Weighted Anderson clusters for a spin-½ Heisenberg strip with five sites, one triangle and one square per cell

Each cell n ∈ ℤ has spins aₙ, bₙ, cₙ, dₙ and fₙ of length ½ (ħ = 1), and

H = Σₙ [aₙ·bₙ + 2 (aₙ·cₙ + bₙ·dₙ) + bₙ·cₙ + cₙ·fₙ + dₙ·fₙ + fₙ·aₙ₊₁].

Bound the ground-state energy per cell, e, by sharing each coupling among its copies in a finite cluster, equally and then optimally.

Gaps come from the printed, rounded bounds.

If the translates of K add up to H, then e is at least K's lowest level. All bounds are verified and rounded outwards. On the consecutive sites f₁, a₂, b₂, c₂, d₂, f₂ (written f₁…f₂), equal shares give

K = a₂·b₂ + 2 (a₂·c₂ + b₂·d₂) + b₂·c₂ + c₂·f₂ + d₂·f₂ + f₁·a₂.

The sectors of K begin at −3.6751 for total spin 0 (5 multiplets), −3.232 for 1 (9), −0.881 for 2 (5) and 2.25 for 3 (1). So e ≥ −3.676.

On f₁…a₃, equal shares give

K = a₂·b₂ + 2 (a₂·c₂ + b₂·d₂) + b₂·c₂ + c₂·f₂ + d₂·f₂ + (1/2) (f₁·a₂ + f₂·a₃).

The sectors of K begin at −3.6064 for total spin ½ (14 multiplets), −3.106 for 3/2 (14), −0.853 for 5/2 (6) and 2.25 for 7/2 (1). So e ≥ −3.607.

The lowest multiplet has ⟨f₁·a₂⟩ = −0.22 and ⟨f₂·a₃⟩ = −0.61. To first order, moving part of a positive coupling to a copy with a higher mean raises the level. Optimizing and rounding gives

K = a₂·b₂ + 2 a₂·c₂ + b₂·c₂ + 2 b₂·d₂ + c₂·f₂ + d₂·f₂ + 0.7 f₁·a₂ + 0.3 f₂·a₃.

The sectors of K begin at −3.568 for total spin ½, −3.147 for 3/2, −0.854 for 5/2 and 2.25 for 7/2. So e ≥ −3.568.

Matrix-product states of bond dimension χ give e ≤ −2.814 (χ = 2), −3.440 (χ = 4), −3.478 (χ = 8), −3.482 (χ = 16) and −3.483 (χ = 32 to 48). For 13 of the 36 clusters tried, picked by their results, the table has the lower bound with equal shares, that level's total spin, and the bound with optimized shares. A gap is the distance to −3.483 as a fraction of |e| ≈ 3.483.

cluster | spins | states | equal shares | total spin | gap | optimized | gap | time
f₁…f₂ | 6 | 64 | −3.676 | 0 | 5.5% | −3.676 | 5.5% | 0.01 s
f₁…a₃ | 7 | 128 | −3.607 | ½ | 3.6% | −3.568 | 2.4% | 0.02 s
a₁…c₂ | 8 | 256 | −3.648 | 0 | 4.7% | −3.559 | 2.2% | 0.04 s
b₁…d₂ | 8 | 256 | −4.115 | 0 | 18% | −3.889 | 12% | 0.04 s
c₁…f₂ | 8 | 256 | −3.674 | 1 | 5.5% | −3.575 | 2.6% | 0.03 s
d₁…a₃ | 8 | 256 | −3.894 | 0 | 12% | −3.568 | 2.4% | 0.03 s
f₁…b₃ | 8 | 256 | −3.899 | 0 | 12% | −3.568 | 2.4% | 0.03 s
f₁…c₃ | 9 | 512 | −3.704 | ½ | 6.3% | −3.557 | 2.1% | 0.07 s
a₁…f₂ | 10 | 1024 | −3.710 | 0 | 6.5% | −3.556 | 2.1% | 0.2 s
f₁…f₃ | 11 | 2048 | −3.535 | ½ | 1.5% | −3.519 | 1.0% | 0.2 s
f₁…a₄ | 12 | 4096 | −3.608 | 0 | 3.6% | −3.519 | 1.0% | 0.5 s
f₁…b₄ | 13 | 8192 | −3.737 | ½ | 7.3% | −3.519 | 1.0% | 1 s
f₁…c₄ | 14 | 16384 | −3.579 | 0 | 2.8% | −3.509 | 0.75% | 2 s

So −3.509 ≤ e ≤ −3.483. The lower bound comes from the row f₁…c₄, by a separate certificate that is not printed. The cluster b₁…d₂, which cuts a₁·b₁, a₁·c₁ on the left and c₂·f₂, d₂·f₂ on the right, leaves an optimized gap of 0.406, which is 5.3 times the 0.076 of a₁…c₂, which cuts f₀·a₁ on the left and b₂·d₂, c₂·f₂ on the right. On f₁…f₃ optimizing gains 0.016. With the rest kept equal, reweighting aₙ·bₙ, bₙ·cₙ, cₙ·fₙ, dₙ·fₙ and fₙ·aₙ₊₁ alone recovers 93% of the unrounded gain; aₙ·cₙ and bₙ·dₙ alone, 3% (separate gains need not add up).

On f₁…c₄, the rounded shares below, listed from left to right, prove e ≥ −3.511. This cluster's −3.509 in the table above uses the shares before rounding. At the optimum, some state of the lowest level gives all copies of a term one mean. The means are uncertified.

term | copies' means at equal shares | new shares | common mean at the optimum | trial state
aₙ·bₙ | 0.04, 0.05, 0.20 | 0.49, 0.48, 0.03 | 0.046 | 0.044
aₙ·cₙ | −0.41, −0.53, −0.62 | 0.75, 1.12, 0.13 | −0.554 | −0.561
bₙ·cₙ | −0.17, −0.13, −0.33 | 0.49, 0.49, 0.02 | −0.132 | −0.125
bₙ·dₙ | −0.70, −0.70 | 1.32, 0.68 | −0.700 | −0.701
cₙ·fₙ | −0.49, −0.39 | 0.51, 0.49 | −0.348 | −0.330
dₙ·fₙ | −0.21, −0.20 | 0.67, 0.33 | −0.204 | −0.201
fₙ·aₙ₊₁ | −0.56, −0.27, −0.31 | 0.2, 0.6, 0.2 | −0.363 | −0.348

Periodic rings have the uncertified energies per cell −3.5553 for 2 cells (below [−3.509, −3.483]) and −3.4255 for 3 (above).

With coupling J on aₙ·bₙ, bₙ·cₙ, cₙ·fₙ, dₙ·fₙ and fₙ·aₙ₊₁, the cluster f₁…a₃ has these rounded best shares. The upper bounds use χ ≤ 16.

J | equal-share bound | shares of fₙ·aₙ₊₁ | e ≥ | e ≤
0.25 | −3.108 | 0.25, 0 | −3.0328 | −3.0267
0.5 | −3.242 | 11/24, 1/24 | −3.140 | −3.114
1.5 | −4.173 | 0.65, 0.85 | −4.165 | −4.043
2 | −4.995 | 0.5, 1.5 | −4.847 | −4.724